Eight strictly correlated dipoles in a harmonic dot

In the continuous plane, eight dipoles have the angle-averaged density ρ of oscillator orbitals of unit length. By radial nodes and angular momentum, the occupations are 2 in (0, 0), 4 in (0, 1) and 2 in (1, 0). Pairs at distance d repel with w = 1/d³. V is the least mean repulsion of any plan, a joint distribution of the 8 positions with density ρ.

Bounds on V are rounded outwards (lower ones down, upper ones up), and percentages come from the printed numbers unless stated otherwise.

A first bound uses only ∫r²ρ = 2·1 + 4·2 + 2·3 = 16. As Σ_{i<j} d² = 8Σ|r_i|² − |Σr_i|², the mean d² of the 28 pairs is at most (2/7)·16 ≈ 4.57, and since w is falling and convex in d², V is at least 28 times w at that d²: V ≥ 2.86.

Upper bounds. The mean number N(r) within r is 1, 2, … at r = 0.533, 0.800, 1.03, 1.25, 1.47, 1.70, 2.01. Cut ρ into 1600 thin annuli of equal weight, deal them into 200 equally likely configurations, optimize each one's angles and rotate it at random. Placing dipoles at N(r) = t, 1 + t, 2 + t, … for 0 < t < 1 gives V ≤ 8.4400, the zigzag t, 2 − t, 2 + t, 4 − t, 4 + t, … gives 8.0520, and annealing the deal gives 7.9280 (4 s).

Lower bounds. Suppose w ≥ g = u(r) + u(r′) + Σ_{l≤L} K_l(r, r′) cos lθ at all radii and mutual angles θ, where each kernel K_l is positive semidefinite. Summed over all pairs and self-pairs, its term is a sum of squared multipole moments, which average at least those of ρ (zero for l > 0). So V ≥ 7∫ρu + ½∬ρρK₀ − ½Σ∫ρK_l(r, r). A semidefinite program finds g in 18 radial splines, and interval arithmetic checks it everywhere, lowering it slightly where needed. Gaps to the best plan are relative to its repulsion:
L | unknowns | V ≥ | gap | time | g at r = r′ = 1.3
0 | 171 | 3.5762 | 55% | 4 s | 0.0569
1 | 342 | 6.2526 | 21% | 7 s | 0.1531 + 0.1535 cos θ
2 | 513 | 7.4227 | 6.4% | 12 s | 0.2802 + 0.3642 cos θ + 0.1409 cos 2θ
3 | 684 | 7.8557 | 0.91% | 14 s | 0.3935 + 0.5454 cos θ + 0.2640 cos 2θ + 0.0909 cos 3θ
4 | 855 | 7.9123 | 0.20% | 10 s | 0.4486 + 0.6228 cos θ + 0.3315 cos 2θ + 0.1311 cos 3θ + 0.0303 cos 4θ
6 | 1197 | 7.9129 | 0.19% | 14 s | 0.4485 + 0.6231 cos θ + 0.3324 cos 2θ + 0.1312 cos 3θ + 0.0299 cos 4θ + 0.0004 cos 5θ + 0.0003 cos 6θ

So 7.9129 ≤ V ≤ 7.9280. What follows is uncertified. In the best plan, multipole fluctuations account for 9% of the unrounded gap (l = 0), 24% (l = 1), 5% (l = 2) and 4% (l = 3). The rest is any other l, w − g on the plan's pairs, and discretization.

The bound's derivative approximates the Kantorovich potential v = δV/δρ; a trap −v would balance the repulsion. The last three columns are averages over the best plan, for a dipole at r and for the count within r:
r | N(r) | ρ | v − v(2.5) | outward force | distance to nearest neighbour | count's variance
0.23 | 0.21 | 1.2 | 5.73 | 2.0 | 1.0 | 0.16
0.4 | 0.59 | 1.1 | 5.29 | 3.0 | 1.0 | 0.24
0.63 | 1.34 | 0.92 | 4.48 | 3.8 | 1.0 | 0.22
0.83 | 2.12 | 0.79 | 3.67 | 4.1 | 1.1 | 0.42
1 | 2.85 | 0.70 | 2.99 | 3.9 | 1.1 | 0.18
1.2 | 3.76 | 0.61 | 2.27 | 3.2 | 1.2 | 0.27
1.3 | 4.22 | 0.57 | 1.96 | 3.0 | 1.2 | 0.38
1.5 | 5.14 | 0.47 | 1.41 | 2.5 | 1.2 | 0.57
1.7 | 5.98 | 0.37 | 0.962 | 2.0 | 1.3 | 0.01
1.9 | 6.69 | 0.26 | 0.614 | 1.5 | 1.4 | 0.39
2.2 | 7.41 | 0.13 | 0.242 | 0.99 | 1.6 | 0.60
2.5 | 7.79 | 0.050 | 0 | 0.63 | 1.8 | 0.36

How closely the rounded series for g follow w at r = r′ = 1.3 (rounded and not yet lowered, they can slightly exceed it):
θ | w | L = 1 | L = 2 | L = 4 | L = 6
15° | 25.5851 | 0.3014 | 0.7540 | 1.4451 | 1.4461
30° | 3.2816 | 0.2860 | 0.6661 | 1.1386 | 1.1387
45° | 1.0152 | 0.2616 | 0.5377 | 0.7660 | 0.7661
60° | 0.4552 | 0.2299 | 0.3919 | 0.4480 | 0.4482
75° | 0.2522 | 0.1928 | 0.2524 | 0.2452 | 0.2445
90° | 0.1609 | 0.1531 | 0.1393 | 0.1474 | 0.1457
105° | 0.1139 | 0.1134 | 0.0639 | 0.1082 | 0.1067
120° | 0.0876 | 0.0764 | 0.0277 | 0.0874 | 0.0871
150° | 0.0631 | 0.0202 | 0.0352 | 0.0598 | 0.0602
180° | 0.0569 | −0.0004 | 0.0569 | 0.0565 | 0.0564

Each program's dual is a relaxed pair distribution. In any plan 8 + 2⟨Σ_{i<j} cos lθ⟩ is a mean square, but these distributions need to keep it nonnegative only for l ≤ L:
l | L = 1 | L = 2 | L = 4 | L = 6 | plan
1 | 0.4 | 0.2 | 0.04 | 0.03 | 0.2
2 | −42 | 2.4 | 1.9 | 2.0 | 2.1
3 | 26 | −30 | 2.4 | 2.5 | 2.0
4 | 48 | 32 | 0.8 | 0.6 | 0.4
5 | −19 | 7 | 6 | 8 | 6
6 | −16 | 28 | 25 | 25 | 23

Some of the plan's configurations, as radii and angles from the outermost, with their repulsion before rounding:
2.5 at 0°, 2.4 at 74°, 1.3 at 250°, 1.3 at 183°, 1.1 at 318°, 1.0 at 115°, 0.88 at 36°, 0.16 at 220°: repulsion 7.56
2.3 at 0°, 2.0 at 68°, 1.5 at 245°, 1.4 at 180°, 1.1 at 310°, 0.93 at 115°, 0.73 at 27°, 0.28 at 227°: repulsion 8.00
2.1 at 0°, 1.8 at 67°, 1.6 at 243°, 1.4 at 178°, 1.2 at 306°, 0.87 at 116°, 0.67 at 23°, 0.37 at 228°: repulsion 8.05
1.9 at 0°, 1.8 at 67°, 1.7 at 245°, 1.6 at 180°, 1.0 at 305°, 0.95 at 120°, 0.58 at 29°, 0.44 at 217°: repulsion 8.16
1.9 at 0°, 1.8 at 120°, 1.6 at 295°, 1.5 at 184°, 1.2 at 59°, 0.79 at 241°, 0.57 at 346°, 0.50 at 132°: repulsion 8.07